Spectral gap of a quantum graph with twelve vertices and 18 wires

The wires are AC, AK, BE, DF, DG, EH, HI, IJ of length 1; AB, BD, BF, BG, CJ, CL, EF, EI, GH, HJ of length 2. The Hamiltonian is −d²/dx², with ψ continuous and outgoing slopes that add up to zero at each vertex, so λ₁ = 0. Bound the gap λ₂. Then enclose the next levels.

Bounds are rounded outwards (lower ones down, upper ones up). Percentages and ratios come from the printed bounds.

Cutting AK or CL disconnects the graph, so rearrangement compares it only with an interval of the same length 28 (Nicaise): λ₂ ≥ π²/784 ≥ 0.0125.

From above, take ψ linear on each wire, with A = 6, B = −2, C = 8, D = −4, E = −2, F = −4, G = −4, H = −1, I = 0, J = 2, K = 6, L = 11.

wire | ℓ | ∫ψ′² | ∫ψ | ∫ψ²
AB | 2 | 32 | 4 | 56/3
AC | 1 | 4 | 7 | 148/3
AK | 1 | 0 | 6 | 36
BD | 2 | 2 | −6 | 56/3
BE | 1 | 0 | −2 | 4
BF | 2 | 2 | −6 | 56/3
BG | 2 | 2 | −6 | 56/3
CJ | 2 | 18 | 10 | 56
CL | 2 | 9/2 | 19 | 182
DF | 1 | 0 | −4 | 16
DG | 1 | 0 | −4 | 16
EF | 2 | 2 | −6 | 56/3
EH | 1 | 1 | −3/2 | 7/3
EI | 2 | 2 | −2 | 8/3
GH | 2 | 9/2 | −5 | 14
HI | 1 | 1 | −1/2 | 1/3
HJ | 2 | 9/2 | 1 | 2
IJ | 1 | 4 | 1 | 4/3
all | 28 | 167/2 | 5 | 1426/3

With its mean removed, λ₂ ≤ (167/2)/(1426/3 − 5²/28) = 7014/39853 ≤ 0.1760.

On all such functions, ∫ψ′² − 0.15∫ψ² has the diagonal (2.3, 2.55, 1.75, 2.3, 2.7, 1.75, 1.75, 2.7, 2.3, 1.75, 0.95, 0.4) and the off-diagonals −1.025 for ℓ = 1 and −0.55 for ℓ = 2. Of its pivots 2.30, 2.42, 1.27, 2.17, 2.23, 0.637, −0.286, 7.88, 2.63, 1.26, 0.380, 0.078, one is negative, so these functions' gap exceeds 0.15. The rest of a general ψ vanishes at the vertices, adds its energy without a cross term, and costs at least π²/4. By Cauchy–Schwarz, 1/λ₂ ≤ 1/0.15 + 4/π², so λ₂ ≥ 0.1414. Dividing the wires into equal elements, the same two arguments give:

length | nodes | lower | upper | width/upper | time
1 | 22 | 0.1653 | 0.1682 | 1.7% | 2 ms
1/2 | 50 | 0.16575 | 0.16646 | 0.43% | 2 ms
1/4 | 106 | 0.16585 | 0.16603 | 0.11% | 7 ms
1/8 | 218 | 0.165875 | 0.165920 | 0.027% | 30 ms

On a wire of length ℓ, a solution of energy k² is fixed by its end values, which allows an exact count. The number of levels below k² is Σ⌊kℓ/π⌋ plus the number of negative Gaussian pivots of the vertex matrix with diagonal Σ cot kℓ and off-diagonals −1/sin kℓ.

Here every kℓ is below π, so only the pivots count.

k | pivots, A to L | count
0.40728 | 5.58, 5.75, 3.00, 5.24, 5.32, 1.29, −2.02, 11.6, 5.70, 2.54, 0.843, 6.7×10⁻⁵ | 1
0.40729 | 5.58, 5.75, 2.99, 5.24, 5.32, 1.29, −2.02, 11.6, 5.69, 2.54, 0.842, −1.4×10⁻⁵ | 2

The count alone gives 0.1658769 ≤ λ₂ ≤ 0.1658852, and its lower bound is 13 times the first one.

The same count encloses the next levels, here beside Friedlander's lower bound (nπ/56)² and the levels ((n − 1)π/28)² of an interval, which are no bound in general.

n | Friedlander | interval | lower | upper
3 | 0.0283 | 0.0504 | 0.3204 | 0.3205
4 | 0.0503 | 0.113 | 0.5967 | 0.5968
5 | 0.0786 | 0.201 | 0.7758 | 0.7760
6 | 0.113 | 0.315 | 1.020 | 1.021
7 | 0.154 | 0.453 | 1.242 | 1.243
8 | 0.201 | 0.617 | 1.559 | 1.560
9 | 0.254 | 0.806 | 1.613 | 1.615
10 | 0.314 | 1.02 | 1.935 | 1.936
11 | 0.380 | 1.26 | 2.177 | 2.178
12 | 0.453 | 1.52 | 2.568 | 2.569